Testing whether energies add for a quadratic-plus-quartic potential in three dimensions

(a) A particle in three dimensions has H = −∇² + V with V = r⁴/4 − 4r² (ħ²/2m = 1). E₀ is its lowest energy. The ground state has no node, so work among radial states. Here ∇²ψ = ψ″ + 2ψ′/r, with weight r². Let e₁ and e₂ be the corresponding energies with V replaced by V₁ = r⁴/8 − 4r² and by V₂ = r⁴/8. Prove or refute the claim E₀ ≥ e₁ + e₂.
(b) A particle in three dimensions has H = −∇² + V with V = r⁴/4 − 4r² (ħ²/2m = 1). E₀ is its lowest energy with angular momentum ℓ = 1. Writing ψ = rYf(r), with Y a spherical harmonic, makes f a radial function in 5 dimensions, with ∇²f = f″ + 4f′/r and weight r⁴. Let e₁ and e₂ be the corresponding energies with V replaced by V₁ = r⁴/8 − 4r² and by V₂ = r⁴/8. Prove or refute the claim E₀ ≥ e₁ + e₂.
(c) A particle in three dimensions has H = −∇² + V with V = r⁴/4 − 4r² (ħ²/2m = 1). E₀ is its lowest energy with angular momentum ℓ = 3. Writing ψ = r³Yf(r), with Y a spherical harmonic, makes f a radial function in 9 dimensions, with ∇²f = f″ + 8f′/r and weight r⁸. Let e₁ and e₂ be the corresponding energies with V replaced by V₁ = r⁴/8 − 4r² and by V₂ = r⁴/8. Prove or refute the claim E₀ ≥ e₁ + e₂.

Bounds are rounded outwards (lower ones down, upper ones up). Percentages and bounds on e₁ + e₂ come from the rounded numbers as printed.

(a) Adding the two Hamiltonians counts the kinetic energy twice, so the claim is not automatic. For real W(r), integrating ‖ψ′ + Wψ‖² by parts gives H = A†A + U, with A = d/dr + W and U = V + div W − W², where div W = W′ + 2W/r (it is enough to treat ψ that vanish near r = 0). As A†A ≥ 0, H ≥ inf U, and a number lies under U if the difference can be written with no negative term.

For V₁. Take ψ = φ = r^(41/2) e^(−11r²/16), so that ψ′/φ = 41/(2r) − 11r/8. Averaging over the normalized φ², ⟨rⁿ⁺²⟩/⟨rⁿ⟩ = 4(n + 44)/11, so ⟨1/r²⟩ = 11/168, ⟨r²⟩ = 16 and ⟨r⁴⟩ = 2944/11. Then
  kinetic = ⟨121r²/64 − 451/8 + 1681/(4r²)⟩ = 121/4 − 451/8 + 18491/672 = 935/672
  potential = ⟨r⁴/8 − 4r²⟩ = 368/11 − 64 = −336/11
and e₁ ≤ 935/672 − 336/11 < −29.15.

For V₂. The state ψ = e^(−ar²/2) has ⟨rⁿ⁺²⟩/⟨rⁿ⟩ = (n + 3)/(2a), and kinetic energy 3a/2. So ⟨H⟩ = 3a/2 + 15/(32a²), which has a minimum near a = 0.855, and a = 4/5 gives e₂ ≤ 6/5 + 375/512 = 4947/2560 < 1.94.

For V. With W = ar², U = (1/4 − a²)r⁴ − 4r² + 4ar, and inf U is largest near a = 0.0866. For W = r²/5,
  div W = 4r/5 and W² = r⁴/25
  U = 21r⁴/100 − 4r² + 4r/5
  U + 67/4 = 21r⁴/100 − 4r² + 4r/5 + 67/4 = (r − 3)²(21r²/100 + 63r/50 + 499/400) + (169/400)(r − 47/13)² ≥ 0
so E₀ ≥ −67/4 = −16.75.

So e₁ + e₂ ≤ −27.21 < −16.75 ≤ E₀, and the claim is true here. Numerically (uncertified) e₁ ≈ −29.204, e₂ ≈ 1.900 and E₀ ≈ −13.238, so the sum is off by 510% of the zero-point energy (2.76).

(b) For real W(r), integrating ‖f′ + Wf‖² by parts gives H = A†A + U, with A = d/dr + W and U = V + div W − W², where div W = W′ + 4W/r (it is enough to treat f that vanish near r = 0).

For V₁. Take f = φ = r^(41/2) e^(−3r²/4), so that f′/φ = 41/(2r) − 3r/2. Averaging over the normalized φ², ⟨rⁿ⁺²⟩/⟨rⁿ⟩ = (n + 46)/3, so ⟨1/r²⟩ = 3/44, ⟨r²⟩ = 46/3 and ⟨r⁴⟩ = 736/3. Then
  kinetic = ⟨9r²/4 − 123/2 + 1681/(4r²)⟩ = 69/2 − 123/2 + 5043/176 = 291/176
  potential = ⟨r⁴/8 − 4r²⟩ = 92/3 − 184/3 = −92/3
and e₁ ≤ 291/176 − 92/3 = −15319/528 < −29.01.

For V₂. The state f = e^(−ar²/2) has ⟨rⁿ⁺²⟩/⟨rⁿ⟩ = (n + 5)/(2a), and kinetic energy 5a/2. So ⟨H⟩ = 5a/2 + 35/(32a²), which has a minimum near a = 0.956, and a = 1 gives e₂ ≤ 5/2 + 35/32 = 115/32 < 3.60.

For V. With W = ar², U = (1/4 − a²)r⁴ − 4r² + 6ar, and inf U is largest near a = 0.126. For W = r²/5,
  div W = 6r/5 and W² = r⁴/25
  U = 21r⁴/100 − 4r² + 6r/5
  U + 77/5 = 21r⁴/100 − 4r² + 6r/5 + 77/5 = (r − 3)²(21r²/100 + 63r/50 + 131/100) + (9/25)(r − 19/6)² ≥ 0
so E₀ ≥ −77/5 = −15.4.

So e₁ + e₂ ≤ −25.41 < −15.40 ≤ E₀, and the claim is true here. Numerically (uncertified) e₁ ≈ −29.069, e₂ ≈ 3.554 and E₀ ≈ −12.946, so the sum is off by 412% of the height above the bottom of the well (3.05).

(c) For real W(r), integrating ‖f′ + Wf‖² by parts gives H = A†A + U, with A = d/dr + W and U = V + div W − W², where div W = W′ + 8W/r (it is enough to treat f that vanish near r = 0).

For V₁. Take f = φ = r¹⁹ e^(−3r²/4), so that f′/φ = 19/r − 3r/2. Averaging over the normalized φ², ⟨rⁿ⁺²⟩/⟨rⁿ⟩ = (n + 47)/3, so ⟨1/r²⟩ = 1/15, ⟨r²⟩ = 47/3 and ⟨r⁴⟩ = 2303/9. Then
  kinetic = ⟨9r²/4 − 57 + 361/r²⟩ = 141/4 − 57 + 361/15 = 139/60
  potential = ⟨r⁴/8 − 4r²⟩ = 2303/72 − 188/3 = −2209/72
and e₁ ≤ 139/60 − 2209/72 = −10211/360 < −28.36.

For V₂. Take f = φ = r^(3/2) e^(−3r²/4), so that f′/φ = 3/(2r) − 3r/2. Averaging over the normalized φ², ⟨rⁿ⁺²⟩/⟨rⁿ⟩ = (n + 12)/3, so ⟨1/r²⟩ = 3/10, ⟨r²⟩ = 4 and ⟨r⁴⟩ = 56/3. Then
  kinetic = ⟨9r²/4 − 9/2 + 9/(4r²)⟩ = 9 − 9/2 + 27/40 = 207/40
  potential = ⟨r⁴/8⟩ = 7/3
and e₂ ≤ 207/40 + 7/3 = 901/120 < 7.51.

For V. With W = ar², U = (1/4 − a²)r⁴ − 4r² + 10ar, and inf U is largest near a = 0.196. For W = r²/4,
  div W = 5r/2 and W² = r⁴/16
  U = 3r⁴/16 − 4r² + 5r/2
  U + 14 = 3r⁴/16 − 4r² + 5r/2 + 14 = (r − 3)²(3r²/16 + 9r/8 + 1/16) + (r − 29/8)² + 19/64 ≥ 0
so E₀ ≥ −14.

So e₁ + e₂ ≤ −20.85 < −14.00 ≤ E₀, and the claim is true here. Numerically (uncertified) e₁ ≈ −28.404, e₂ ≈ 7.462 and E₀ ≈ −11.551, so the sum is off by 211% of the height above the bottom of the well (4.45).